Anticommuting sets for the transverse-field Ising model on an infinite ladder with crossed diagonals

Each site has a spin ½ with Pauli matrices X, Y, Z, and a string is a product of these. H is the sum of h over all shifts of the site numbers by multiples of 2. Enclose the ground-state energy per cell, e₀, for
  (a) h = −2Z₁Z₂ − Z₁Z₃ − Z₁Z₄ − 2Z₂Z₃ − 2Z₂Z₄ − 5X₁ − 2X₂
  (b) h = Z₁Z₂ + 3Z₁Z₃ + 2Z₁Z₄ + 2Z₂Z₃ + 3Z₂Z₄ − X₁ − X₂
  (c) h = −3Z₁Z₂ + 3Z₁Z₃ + 3Z₁Z₄ + 3Z₂Z₃ + 3Z₂Z₄ − X₁ − 2X₂

Bounds are rounded outwards (lower ones down, upper ones up). Percentages come from the rounded numbers as printed.

(a) Giving each term its own lowest eigenvalue, e₀ ≥ −15. After averaging the state over shifts, a string and its shifts have the same mean. These terms anticommute:
  Z₁Z₂ with X₁, X₂
  Z₁Z₃ with X₁, X₃
  Z₁Z₄ with X₁, X₄
  Z₂Z₃ with X₂, X₃
  Z₂Z₄ with X₂, X₄
A sum Σ aP of mutually anticommuting strings squares to Σ a², so it is at least −√(Σ a²). Splitting the terms into such groups,
  −5X₁ − 2Z₁Z₂ ≥ −√(25 + 4) = −√29
  −2X₂ − 2Z₂Z₃ ≥ −√(4 + 4) = −2√2
  −Z₁Z₃ − Z₁Z₄ − 2Z₂Z₄ ≥ −4 (term by term)
and e₀ ≥ −4 − 2√2 − √29 ≥ −12.2136.

Putting a = ⟨P⟩ gives Σ⟨P⟩² ≤ 1 on any such set. These inequalities can be added with weights, even where the sets overlap. The weighted sets
  2 × {Z₁Z₂, X₁}
  1 × {Z₁Z₃, X₁}
  2 × {Z₂Z₃, X₃}
  1 × {Z₁Z₄, X₁}
  2 × {Z₂Z₄, X₂}
add up to 2⟨Z₁Z₂⟩² + ⟨Z₁Z₃⟩² + ⟨Z₁Z₄⟩² + 2⟨Z₂Z₃⟩² + 2⟨Z₂Z₄⟩² + 6⟨X₁⟩² + 2⟨X₂⟩² ≤ 8. By Cauchy–Schwarz, with each squared coupling divided by its coefficient in that sum,
  ⟨h⟩² ≤ 8·(4/2 + 1 + 1 + 4/2 + 4/2 + 25/6 + 4/2) = 340/3,
so e₀ ≥ −10.6459.

For an upper bound, take these blocks side by side (unnormalized, with Z = 1 on ↑), repeated every two sites:
  3|↑⟩ + |↓⟩ on site 1, with ⟨X₁⟩ = 3/5, ⟨Z₁⟩ = 4/5
  7|↑⟩ + |↓⟩ on site 2, with ⟨X₂⟩ = 7/25, ⟨Z₂⟩ = 24/25
A term's mean is the product of its parts' means in the blocks. This gives ⟨h⟩ = −2·(4/5)·(24/25) − (4/5)·(4/5) − (4/5)·(24/25) − 2·(24/25)·(4/5) − 2·(24/25)·(24/25) − 5·(3/5) − 2·(7/25) = −9.8832.

Hence −10.6459 ≤ e₀ ≤ −9.8832, a gap of 7.7% of the trial energy's depth below the spectrum's mean (at 0). A ring of 12 sites gives −9.905 (uncertified).

(b) Term by term, e₀ ≥ −13. Grouping the terms,
  −X₁ + 3Z₁Z₃ ≥ −√(1 + 9) = −√10
  −X₂ + 3Z₂Z₄ ≥ −√(1 + 9) = −√10
  Z₁Z₂ + 2Z₂Z₃ + 2Z₁Z₄ ≥ −5 (term by term)
and e₀ ≥ −5 − 2√10 ≥ −11.3246.

The weighted sets
  1 × {Z₁Z₂, X₁}
  3 × {Z₁Z₃, X₁}
  2 × {Z₂Z₃, X₂}
  2 × {Z₁Z₄, X₁}
  3 × {Z₂Z₄, X₂}
add up to ⟨Z₁Z₂⟩² + 3⟨Z₁Z₃⟩² + 2⟨Z₁Z₄⟩² + 2⟨Z₂Z₃⟩² + 3⟨Z₂Z₄⟩² + 6⟨X₁⟩² + 5⟨X₂⟩² ≤ 11. By Cauchy–Schwarz,
  ⟨h⟩² ≤ 11·(1 + 9/3 + 4/2 + 4/2 + 9/3 + 1/6 + 1/5) = 3751/30,
so e₀ ≥ −11.1819.

For an upper bound, take these blocks side by side, repeated every four sites:
  |↓↑⟩ on sites 1 and 3, with ⟨X₁⟩ = ⟨X₃⟩ = 0, ⟨Z₁⟩ = ⟨Z₁Z₃⟩ = −1, ⟨Z₃⟩ = 1
  |↑↓⟩ on sites 4 and 6, with ⟨X₄⟩ = ⟨X₆⟩ = 0, ⟨Z₄⟩ = 1, ⟨Z₆⟩ = ⟨Z₄Z₆⟩ = −1
The terms of h and of its shift by 2 give e₀ ≤ [(−1)·(−1) + 3·(−1) + 2·(−1) + 2·(−1) + 3·(−1) + 1 + 3·(−1) + 2·(−1) + 2·(−1) + 3·(−1)]/2 = −9.

Hence −11.1819 ≤ e₀ ≤ −9, a gap of 24% of the trial energy's depth below the spectrum's mean (at 0). A ring of 12 sites gives −9.111.

(c) Term by term, e₀ ≥ −18. Grouping the terms,
  −X₁ − 3Z₁Z₂ ≥ −√(1 + 9) = −√10
  −2X₂ + 3Z₂Z₃ ≥ −√(4 + 9) = −√13
  3Z₁Z₃ + 3Z₁Z₄ + 3Z₂Z₄ ≥ −9 (term by term)
and e₀ ≥ −9 − √10 − √13 ≥ −15.7679.

The weighted sets
  1 × {Z₁Z₂, X₁}
  1 × {Z₁Z₃, X₁}
  1 × {Z₂Z₃, X₂}
  1 × {Z₁Z₄, X₄}
  1 × {Z₂Z₄, X₂}
add up to ⟨Z₁Z₂⟩² + ⟨Z₁Z₃⟩² + ⟨Z₁Z₄⟩² + ⟨Z₂Z₃⟩² + ⟨Z₂Z₄⟩² + 2⟨X₁⟩² + 3⟨X₂⟩² ≤ 5. By Cauchy–Schwarz,
  ⟨h⟩² ≤ 5·(9 + 9 + 9 + 9 + 9 + 1/2 + 4/3) = 1405/6,
so e₀ ≥ −15.3026.

For an upper bound, take the uniform mixture with Z₁Z₂ = 1, Z₁Z₃ = −1, repeated every two sites. Only products of the fixed strings have nonzero means, so ⟨Z₁Z₄⟩ = ⟨Z₂Z₃⟩ = ⟨Z₂Z₄⟩ = −1, ⟨X₁⟩ = ⟨X₂⟩ = 0. This gives ⟨h⟩ = −3 + 3·(−1) + 3·(−1) + 3·(−1) + 3·(−1) = −15.

Hence −15.3026 ≤ e₀ ≤ −15, a gap of 2.0% of the trial energy's depth below the spectrum's mean (at 0). A ring of 12 sites gives −15.167.